One electron on the bare nuclei of C₄H₆O (SMILES O=CC1CC1)

The 11 nuclei of C₄H₆O are fixed by this idealized Z-matrix, in bohr and degrees:
O1
C2 O1 2.3
C3 C2 2.8 O1 121
C4 C3 2.85 C2 121 O1 160
C5 C4 2.85 C3 60 C2 −110
H6 C2 2.1 O1 122 C3 180
H7 C3 2.05 C2 113 O1 −55
H8 C4 2.05 C3 119 C5 105
H9 C4 2.05 C3 118 C5 −110
H10 C5 2.05 C3 118 C4 110
H11 C5 2.05 C3 118 C4 −110
One nonrelativistic electron in ℝ³ has H = −½Δ − Σ Zᵢ/rᵢ in atomic units. We enclose the deepest levels of this ion, C₄H₆O³⁷⁺.

Bounds are rounded outwards (lower ones down, upper ones up). Percentages come from the printed numbers.

Near a nucleus Z, the other 10 attract by Φ + U₁ + U₂ + …, where the multipole Uₗ has the angular mean square (Mₗrˡ)²/(2l+1), so M₁ is the field. Its 1s level should be near e = −Z²/2 − Φ. Distances are shown rounded, but all sums use them unrounded.
O1: Φ = 6/2.3 + 6/4.45 + 6/6.97 + 6/6.27 + 1/3.85 + 1/5.11 + 1/7.53 + 1/8.59 + 1/7.60 + 1/6.36 ≈ 6.770, so e ≈ −38.770. The fields, 1.1 from C2, 0.30 from C3, 0.15 from C5, 0.12 from C4 and 6 more, combine to M₁ = 1.78; M₂ = 0.575 and M₃ = 0.221.
C2: Φ = 8/2.3 + 6/2.8 + 6/4.92 + 6/4.91 + 1/2.1 + 1/4.07 + 1/5.32 + 1/6.58 + 1/6.57 + 1/5.28 ≈ 9.466, so e ≈ −27.466. The fields, 1.5 from O1, 0.77 from C3, 0.25 from C5, 0.25 from C4 and 6 more, combine to M₁ = 1.08; M₂ = 0.724 and M₃ = 0.373.
C3: Φ = 8/4.45 + 6/2.8 + 2×6/2.85 + 1/4.19 + 1/2.05 + 1/4.24 + 3×1/4.22 ≈ 9.826, so e ≈ −27.826. The fields, 0.77 from C2, 0.74 from C4, 0.74 from C5, 0.40 from O1 and 6 more, combine to M₁ = 0.895; M₂ = 0.436 and M₃ = 0.238.
C4: Φ = 8/6.97 + 6/4.92 + 2×6/2.85 + 1/5.30 + 1/4.19 + 2×1/2.05 + 2×1/4.26 ≈ 8.451, so e ≈ −26.451. The fields, 0.74 from C3, 0.74 from C5, 0.25 from C2, 0.24 from H8 and 6 more, combine to M₁ = 1.48; M₂ = 0.346 and M₃ = 0.194.
C5: Φ = 8/6.27 + 6/4.91 + 2×6/2.85 + 1/6.07 + 2×1/4.18 + 1/4.26 + 2×1/2.05 ≈ 8.562, so e ≈ −26.562. The fields, 0.74 from C3, 0.74 from C4, 0.25 from C2, 0.24 from H10 and 6 more, combine to M₁ = 1.45; M₂ = 0.336 and M₃ = 0.193.

Cutting space into disjoint balls and their exterior, with Neumann conditions, lowers every level. For a nucleus alone in a ball of radius d, the slopes of hydrogen's regular s and p solutions at Zd give floors, in units of Z²: O (d = 1.1) has its first two levels above −0.501×64 and −0.151×64; C (d = 0.9) has its first two levels above −0.504×36 and −0.183×36; H (d = 0.6) has no level under −2.557. In C3's ball the others attract by at most Σ Z/(distance − 0.9) ≈ 8/3.55 + 6/1.9 + 2×6/1.95 + 1/3.29 + 1/1.15 + 1/3.34 + 3×1/3.32, which rounds up to 14.0. The exterior's potential is harmonic, so it is lowest on some ball's surface. For each ball, here are that attraction, the floors under its first two levels, and the floor under the potential on its surface.
ball | others | first | second | surface
O1 | 10.3 | −42.4 | −20.0 | −17.6
C2 | 13.9 | −32.1 | −20.5 | −20.6
C3 | 14.0 | −32.2 | −20.6 | −20.7
C4 | 11.9 | −30.1 | −18.5 | −18.6
C5 | 12.0 | −30.2 | −18.6 | −18.7
H7 (the worst H) | 12.1 | −14.7 | – | −13.8
So at most 5 levels lie under ρ = −20.7, set by C3's surface, and the ground energy is at least −42.4, against −722 for the united atom.

With that count, Temple's lower bound lies about σ²/(−20.7 − e) under the energy of a trial function with variance σ². A plain 1s has σ² ≈ M₁²/Z² + 9M₂²/2Z⁴ + 45M₃²/Z⁶. The factor 1 + Σ Uₗ(1/(lZ²) + r/((l+1)Z)), over l ≤ L, cancels those multipoles and gains about 9M₁²/4Z⁴ + 15M₂²/2Z⁶ + 525M₃²/8Z⁸.
O1: σ² ≈ 1.78²/64 + 0.575²/910 + 0.221²/5825 ≈ 0.050, and with every remainder bounded it is at most 0.051, costing 0.051/18.1 = 0.0028. Polarizing gains 0.0017 + 9.5×10⁻⁶ + 1.9×10⁻⁷, and leaves σ² ≤ 0.00052, 3.8×10⁻⁵, 2.6×10⁻⁵ for L = 1, 2, 3.
C2: σ² ≈ 1.08²/36 + 0.724²/288 + 0.373²/1037 ≈ 0.034, and with every remainder bounded it is at most 0.036, costing 0.036/6.77 = 0.0053. Polarizing gains 0.0020 + 8.4×10⁻⁵ + 5.4×10⁻⁶, and leaves σ² ≤ 0.0022, 0.00027, 7.7×10⁻⁵ for L = 1, 2, 3.
C3: σ² ≈ 0.895²/36 + 0.436²/288 + 0.238²/1037 ≈ 0.023, and with every remainder bounded it is at most 0.024, costing 0.024/7.13 = 0.0034. Polarizing gains 0.0014 + 3.1×10⁻⁵ + 2.2×10⁻⁶, and leaves σ² ≤ 0.00076, 9.4×10⁻⁵, 2.3×10⁻⁵ for L = 1, 2, 3.
C4: σ² ≈ 1.48²/36 + 0.346²/288 + 0.194²/1037 ≈ 0.061, and with every remainder bounded it is at most 0.062, costing 0.062/5.75 = 0.011. Polarizing gains 0.0038 + 1.9×10⁻⁵ + 1.5×10⁻⁶, and leaves σ² ≤ 0.00089, 0.00019, 0.00014 for L = 1, 2, 3.
C5: σ² ≈ 1.45²/36 + 0.336²/288 + 0.193²/1037 ≈ 0.059, and with every remainder bounded it is at most 0.060, costing 0.060/5.86 = 0.010. Polarizing gains 0.0037 + 1.8×10⁻⁵ + 1.5×10⁻⁶, and leaves σ² ≤ 0.00084, 0.00018, 0.00013 for L = 1, 2, 3.

Lehmann's method treats the 5 functions together: if (H−λ)(H−ρ) is negative on the span of m of them, m levels lie between λ and ρ. Terms between sites are bounded by Cauchy–Schwarz. This and Ritz's upper bounds take 0.6 s of interval arithmetic. The table has each level's enclosure without polarization, its widths before rounding as L grows, and the best enclosure.
level | near | L=0 | widths at L=1, 2, 3 | best | width/Φ
1 | O1 | [−38.7725, −38.7696] | 3×10⁻⁵, 2×10⁻⁶, 1×10⁻⁶ | [−38.771458, −38.771456] | 3×10⁻⁵%
2 | C3 | [−27.8291, −27.8257] | 0.0001, 1×10⁻⁵, 4×10⁻⁶ | [−27.827192, −27.827187] | 5×10⁻⁵%
3 | C2 | [−27.4716, −27.4663] | 0.0003, 4×10⁻⁵, 1×10⁻⁵ | [−27.46852, −27.46850] | 0.0002%
4 | C5 | [−26.573, −26.562] | 0.0001, 3×10⁻⁵, 2×10⁻⁵ | [−26.56622, −26.56618] | 0.0005%
5 | C4 | [−26.462, −26.450] | 0.0002, 3×10⁻⁵, 2×10⁻⁵ | [−26.45441, −26.45438] | 0.0004%

The C levels spread over at least 1.37, from C3 up to C4. To more digits C4's e is in [−26.4505579, −26.4505578], so level 5 lies between 0.00382 and 0.00386 below it. The balls' −42.4 was 9.4% too low.